Sharing the kinetic energy among the terms of the potential 4r + r^(3/2)

In the continuum in three dimensions, H = −∇² + V(r) (ħ = 1, mass ½), with V(r) = 4r + r^(3/2). Bound the lowest level E for ℓ = 0, ℓ = 2 and ℓ = 4 by splitting H into two one-term problems. Errors, in brackets, are relative to the kinetic energy.

Bounds are rounded outwards (lower ones down, upper ones up), and the scaled levels ε are rounded down. Errors come from the printed numbers.

Give each term a share x of T = −∇². The lowest level of a sum is at least the sum of the lowest levels, which by scaling are 4^(2/3) x^(1/3) ε for 4r and x^(3/7) ε for r^(3/2). Each ε is the level for coefficients of unit size. It depends on λ, where the centrifugal term is (λ² − ¼)/r². Validated node counts bound ε from below. The best shares make ⟨T⟩ equal in the pieces' own ground states. Next, λ²/r² can have its own shares y, so that a piece's kinetic part is proportional to x(−d²/dr² − 1/(4r²)) + yλ²/r², and its own λ is λ√(y/x). The best y make the pieces agree on ⟨1/r²⟩ too. Moments are uncertified, as is a piece's slack, which is its energy in the true state minus its lowest level. Errors are measured from the middle of the true level's interval.

For ℓ = 0, λ = 0.5, and the true level has 6.851413 < E < 6.851414, ⟨T⟩ ≈ 2.43 and ⟨1/r²⟩ ≈ 3.47. With ε = 2.3381 and 2.70809, equal shares give 4.676 + 2.012, or E ≥ 6.68 (7.1%), and ⟨T⟩ ≈ 3.12 and 1.72. Shares 0.726 and 0.274 give 5.29519 + 1.55489, or E ≥ 6.8500 (0.058%), with ⟨T⟩ ≈ 2.43 and 2.43, and ⟨1/r²⟩ ≈ 3.51 and 3.36. With both kinds of share:
term | x | y | own λ | ε | level | ⟨1/r²⟩ | share of slack
4r | 0.72 | 0.742 | 0.50758 | 2.34662 | 5.299810 | 3.47 | 31%
r^(3/2) | 0.28 | 0.258 | 0.47996 | 2.6759 | 1.550735 | 3.47 | 69%
This sums to E ≥ 6.85054 (0.036%), so y removes 38% of the error. The radial function exp(−½(r/b)²) has ⟨H⟩ ≈ 1.5/b² + 4.51352b + 1.27846b^(3/2). At b = 0.785 that is 2.4342 + 3.5431 + 0.8892, so E ≤ 6.867 (0.64%). The radial function exp(−½(r/b)^1.8) has ⟨H⟩ ≈ 1.241215/b² + 4.942113b + 1.472553b^(3/2). At b = 0.714 that is 2.434729 + 3.528669 + 0.888420, so E ≤ 6.85182 (0.017%).

For ℓ = 2, λ = 2.5, and the true level has 12.915968 < E < 12.915969, ⟨T⟩ ≈ 4.64 and ⟨1/r²⟩ ≈ 0.547. With ε = 4.24818 and 5.70515, equal shares give 8.496 + 4.239, or E ≥ 12.73 (4.0%), and ⟨T⟩ ≈ 5.66 and 3.63. Shares 0.674 and 0.326 give 9.38562 + 3.52895, or E ≥ 12.9145 (0.032%), with ⟨T⟩ ≈ 4.64 and 4.64, and ⟨1/r²⟩ ≈ 0.550 and 0.539. With both kinds of share:
term | x | y | own λ | ε | level | ⟨1/r²⟩
4r | 0.65 | 0.683 | 2.5627 | 4.30062 | 9.387332 | 0.547
r^(3/2) | 0.35 | 0.317 | 2.3792 | 5.53306 | 3.528304 | 0.547
This sums to E ≥ 12.91563 (0.0073%), so y removes 77% of the error. The radial function r² exp(−½(r/b)^1.8) has ⟨H⟩ ≈ 2.675764/b² + 8.242433b + 3.047876b^(3/2). At b = 0.759 that is 4.644770 + 6.256007 + 2.015394, so E ≤ 12.91618 (0.0046%).

For ℓ = 4, λ = 4.5, and the true level has 18.038511 < E < 18.038512, ⟨T⟩ ≈ 6.53 and ⟨1/r²⟩ ≈ 0.269. With ε = 5.79442 and 8.45069, equal shares give 11.589 + 6.279, or E ≥ 17.86 (2.7%), and ⟨T⟩ ≈ 7.73 and 5.38. Shares 0.644 and 0.356 give 12.60894 + 5.42821, or E ≥ 18.0371 (0.022%), with ⟨T⟩ ≈ 6.53 and 6.53, and ⟨1/r²⟩ ≈ 0.270 and 0.267. With both kinds of share:
term | x | y | own λ | ε | level | ⟨1/r²⟩
4r | 0.61 | 0.649 | 4.6416 | 5.89583 | 12.599739 | 0.269
r^(3/2) | 0.39 | 0.351 | 4.2691 | 8.14218 | 5.438544 | 0.269
This sums to E ≥ 18.03828 (0.0035%), so y removes 84% of the error. The radial function r⁴ exp(−½(r/b)^1.8) has ⟨H⟩ ≈ 4.0162874/b² + 10.716571b + 4.469484b^(3/2). At b = 0.784 that is 6.534204 + 8.401792 + 3.102641, so E ≤ 18.03864 (0.0020%).